A characteristic polynomial for the Bose–Hubbard model on a tetrahedron

The bonds ⟨ij⟩ are 1–2, 1–3, 1–4, 2–3, 2–4, 3–4. N bosons have H = −Σ t(bᵢ†bⱼ + bⱼ†bᵢ) + Σ U nᵢ(nᵢ − 1)/2. Enclose the lowest eigenvalue E₀ for
  (a) N = 3; t = 3; U = 8
  (b) N = 3; t = 3; U = 2

Bounds are rounded outwards (lower ones down, upper ones up). Percentages come from the rounded numbers as printed.

(a) Use the symmetric wavefunction ψ of the N positions, labelled by the sites' occupations. A hop from a site with n bosons then carries a factor n. No off-diagonal element is positive, so by Perron–Frobenius some ground state is nonnegative and has every symmetry. Up to the site permutations (1 2 3 4) and (1 2), the amplitudes (with their weights) are ψ₁ on 3000 (4), ψ₂ on 2100 (36), ψ₃ on 1110 (24). The weight w counts the configurations that share an amplitude, times N!/Π nᵢ!. H is symmetric for the squared norm Σ wψ², and ⟨H⟩ = Σ wψ(Hψ)/Σ wψ². On the amplitudes, H acts as
  (Hψ)₁ = 24ψ₁ − 27ψ₂
  (Hψ)₂ = −3ψ₁ − 4ψ₂ − 12ψ₃
  (Hψ)₃ = −18ψ₂ − 9ψ₃
The sums of the principal minors, size by size, are 24 − 4 − 9 = 11; −177 − 216 − 180 = −573; −3591. So q(x) = det(x − H) = x³ − 11x² − 573x + 3591.

Expand about a whole number just below the spectrum: q(−23 + u) = u³ − 80u² + 1520u − 1216. The roots u are real because H is Hermitian, and positive because the signs alternate. With cₖ the coefficient of uᵏ, Σ 1/u = −c₁/c₀ and Σ 1/u² = (c₁² − 2c₀c₂)/c₀², and each sum exceeds the term of the lowest root. Σ 1/u = 5/4 gives E₀ ≥ −22.2000 (Newton's step), and Σ 1/u² = (1520² − 2·1216·80)/1216² gives E₀ ≥ −23 + 1216/√2115840 ≥ −22.1641. The quotient of the sums is a weighted mean of the roots, so E₀ ≤ −23 + 1520·1216/2115840 ≤ −22.1264. The trial state ψ = (2, 3, 4) has Hψ = (−33, −66, −90) and ⟨H⟩ = (−264 − 7128 − 8640)/(16 + 324 + 384) = −4008/181 ≤ −22.1436.

Hence −22.1641 ≤ E₀ ≤ −22.1436, a gap of 0.093% of the trial energy's depth below the best unsymmetrized configuration (at 0). Numerically (uncertified) E₀ ≈ −22.1636, so the upper bound has 98% of the slack.

(b) Now
  (Hψ)₁ = 6ψ₁ − 27ψ₂
  (Hψ)₂ = −3ψ₁ − 10ψ₂ − 12ψ₃
  (Hψ)₃ = −18ψ₂ − 9ψ₃
The minors add to 6 − 10 − 9 = −13; −141 − 54 − 126 = −321; −27. So q(x) = x³ + 13x² − 321x + 27.

Now q(−26 + u) = u³ − 65u² + 1031u − 415. Σ 1/u = 1031/415 gives E₀ ≥ −25.5975, and Σ 1/u² = (1031² − 2·415·65)/415² gives E₀ ≥ −26 + 415/√1009011 ≥ −25.5869. Their quotient gives E₀ ≤ −26 + 1031·415/1009011 ≤ −25.5759. The trial state ψ = (6, 7, 8) has Hψ = (−153, −184, −198) and ⟨H⟩ = (−3672 − 46368 − 38016)/(144 + 1764 + 1536) = −7338/287 ≤ −25.5679.

Hence −25.5869 ≤ E₀ ≤ −25.5759, a gap of 0.043% of the upper bound's depth below the best unsymmetrized configuration (at 0). Numerically E₀ ≈ −25.5868, so the upper bound has over 99% of the slack.